The Neumann gap of a polyomino of 16 squares

· · · A B · ·
· · · · C · ·
· D · E F G ·
H I · · J K L
· M N O P · ·

With ∂ψ/∂n = 0 on the boundary of these 16 unit squares, the continuum −∇² has λ₁ = 0. Bound λ₂. How good are the upper bounds from its area and moments?

Bounds are rounded outwards (lower ones down, upper ones up). Widths and ratios come from the printed bounds.

Let m be the mean of ψ on a square. Over adjacent pairs, Σ(m − m′)² ≤ ∫|∇ψ|², and the variance within the squares is at most ∫|∇ψ|²/π². Adding the variances between and within them gives 1/λ₂ ≤ 1/a + 1/π², where a is the gap of the squares' graph Laplacian.

Dropping GK leaves a tree. Join every pair of squares by its path. By Cauchy–Schwarz, 16/a is at most the largest total length of the paths through one link.

link | smaller side | sizes | each side's summed distances to it | total length
JP | DHIMNOP | 7, 9 | 20, 17 | 7×9 + 9×20 + 7×17 = 362
OP | DHIMNO | 6, 10 | 14, 26 | 6×10 + 10×14 + 6×26 = 356
NO | DHIMN | 5, 11 | 9, 36 | 5×11 + 11×9 + 5×36 = 334
FJ | ABCEFG | 6, 10 | 8, 30 | 6×10 + 10×8 + 6×30 = 320
MN | DHIM | 4, 12 | 5, 47 | 4×12 + 12×5 + 4×47 = 296
IM | DHI | 3, 13 | 2, 59 | 3×13 + 13×2 + 3×59 = 242
CF | ABC | 3, 13 | 3, 42 | 3×13 + 13×3 + 3×42 = 204
BC | AB | 2, 14 | 1, 55 | 2×14 + 14×1 + 2×55 = 152
JK | KL | 2, 14 | 1, 41 | 2×14 + 14×1 + 2×41 = 124
DI | D | 1, 15 | 0, 73 | 15 + 73 = 88
HI | H | 1, 15 | 0, 73 | 15 + 73 = 88
AB | A | 1, 15 | 0, 69 | 15 + 69 = 84
KL | L | 1, 15 | 0, 55 | 15 + 55 = 70
EF | E | 1, 15 | 0, 47 | 15 + 47 = 62
FG | G | 1, 15 | 0, 47 | 15 + 47 = 62

So a ≥ 8/181 and λ₂ ≥ 0.0440. The full Laplacian has the diagonal (1, 2, 2, 1, 1, 4, 2, 1, 3, 3, 3, 1, 2, 2, 2, 2). With 0.0623 taken off it, the pivots are 0.938, 0.871, 0.790, 0.938, 0.938, 1.61, 1.31, 0.938, 0.805, 2.02, 1.10, 0.030, 0.695, 0.499, −0.065, 1.63. Only O's is negative, so a > 0.0623 and λ₂ ≥ 0.0619. From above, try a bilinear ψ with these corner values:

  ·   ·   · −17 −16 −16   ·   ·
  ·   ·   · −17 −16 −15   ·   ·
  ·  24  24 −11 −12 −12 −10   ·
 23  23  23 −12 −10  −9 −10 −10
 23  21  18   9  −1  −6  −9 −10
  ·  19  16   9   2  −2   ·   ·

Summed from A to P, ∫|∇ψ|² = (6 + 4 + 76 + 6 + 12 + 40 + 24 + 16 + 96 + 276 + 52 + 4 + 78 + 394 + 456 + 196)/6 = 868/3, ∫ψ² = (9804 + 8932 + 6844 + 19884 + 4560 + 4180 + 3792 + 18232 + 16302 + 1650 + 2626 + 3424 + 12360 + 6280 + 1038 + 208)/36 = 30029/9 and ∫ψ = −5/4. Without its mean, ψ gives λ₂ ≤ 0.0868. On triangles of diameter h, Crouzeix–Raviart elements with Liu's correction, and conforming linear ones, give these lower and upper bounds:

h | edges | lower | upper | width/upper | time
1 | 112 | 0.0693 | 0.0875 | 21% | 8 ms
1/2 | 416 | 0.0740 | 0.0814 | 9.1% | 20 ms
1/4 | 1600 | 0.0760 | 0.0790 | 3.8% | 40 ms
1/8 | 6272 | 0.0768 | 0.0781 | 1.7% | 0.3 s (also bounding λ₃ to λ₆)

From the picture's lower left corner, the centroid is (29/8, 2), the variances of x and y are 541/192 and 41/24, and their covariance is 7/16. So 3x + y, less its mean, gives λ₂ ≤ 0.337, which is 4.3 times the table's 0.0781. The disc of equal area (Szegő–Weinberger) gives 1.8412²π/16 ≤ 0.666, or 8.5 times.